Three proposed lower bounds for LiHe⁴⁺ at R = 0.2

In atomic units and in the continuum, h = −∇²/2 − 3/r₁ − 2/r₂, with the centres fixed 0.2 apart. E is its lowest level.
Test these claims.
(a) The 1s orbital of the first centre is that atom's exact ground state, so perturbing it to first order gives E ≥ −9/2 − 2·(1 − 1.6·e^(−1.2))/0.2.
(b) exp(−3r₁ − 2r₂) has the local energy −13/2 − 6·cos θ, with θ the angle at the electron. Where r₁ = r₂ = 0.2, θ = 60°, and the electron is mostly closer, so E ≥ −13/2 − 3.
(c) The first atom has at least −9/2, and by Newton's theorem its cloud feels at most 2/0.2 from the other centre, so E ≥ −9/2 − 2/0.2.

Final and intermediate bounds are rounded outwards (lower ones down, upper ones up) unless marked otherwise, with their coefficients and those of P rounded in the safe direction. The gap comes from the printed bounds.

1. A bound that holds. Put ξ = (r₁ + r₂)/0.2, η = (r₂ − r₁)/0.2, x = (1 − η)/2 and ψ = (ξ + c)^σ·e^(βη − pξ)P(x), with σ = 1/(2p) − 1. Then hψ/ψ + 2p²/0.2² = (GP/P − f)/(2r₁r₂), where y = 1/(ξ + c),
f = σ[2pc + σ + 1 − 2(p(c² − 1) + cσ)y + (σ − 1)(c² − 1)y²] and GP = x(1 − x)(4(p² − β²)P + 4βP′ − P″) + (1 − 2x)((2β − 0.2)P − P′).
By Barta's inequality, P > 0 and GP ≥ P·max f prove that h is at least −2p²/R², with R the distance between the centres. P comes from the power series, and a polynomial is nonnegative on [0, 1] if its coefficients' running sums are.
At p = 0.469, σ = 1/0.938 − 1 ≈ 0.066098, and c = 0.95 gives f ≤ 0.1294 − 0.0022y + 0.0061y² ≤ 0.1299 for 0 < y ≤ 1/1.95.
With β = 0.1, P = 1 − 0.13x + 0.136x² has GP − 0.1299P = 0.0001 + 0.000731x + 0.01010988x² + 0.114598504x³ − 0.114218784x⁴, with running sums 0.0001, 0.000831, 0.01094088, 0.125539384, 0.0113206.
So E ≥ −2·0.469²/0.2² ≥ −10.999.

2. A trial state. Take e^(−0.45ξ)Y with Y = 1 + 0.1η + 0.04η². The volume element is (ξ² − η²)dξ dη. So for charges Z₁ and Z₂ and a decay rate w in ξ, ⟨h⟩ = 2⟨w²(ξ² − 1) + (1 − η²)Y′²/Y² − R(Z₁ + Z₂)ξ − R(Z₁ − Z₂)η⟩/(R²⟨ξ² − η²⟩), with separate averages over ξ and η. The weight e^(−0.9ξ) on ξ > 1 gives ⟨ξ⟩ = 19/9 and ⟨ξ²⟩ = 461/81. Also
Y² = 1 + 0.2η + 0.09η² + 0.008η³ + 0.0016η⁴ and (1 − η²)Y′² = 0.01 + 0.016η − 0.0036η² − 0.016η³ − 0.0064η⁴.
The weight Y² has mean 1.03032 on |η| < 1, and gives ⟨η⟩ = 2560/38637, ⟨η²⟩ ≈ 0.341216 and ⟨(1 − η²)Y′²/Y²⟩ = 94/12879. So
⟨h⟩ ≈ 2(0.45²·4.69136 + 0.00729870 − 2.11111 − 0.2·0.0662577)/(0.2²(5.69136 − 0.341216)), and ⟨h⟩ ≤ −10.906.

3. The claims.
(a) comes to −9.681 (rounded down), and is false: the trial state lies at least 1.225 below it. E is concave in the second charge, so its tangent is an upper bound.
(b) comes to −9.5, and is false: the trial state lies at least 1.406 below it. Barta's bound needs the least local energy anywhere, however unlikely the place. On the axis beyond either centre θ = 0, which gives −25/2.
(c) comes to −14.5. That's true, as E ≥ −10.999, but the argument fails. Newton's theorem needs a spherical cloud, and the electron can move towards the other centre.

Result: −10.999 ≤ E ≤ −10.906. The gap is 0.85% of the trial state's total binding, 10.906.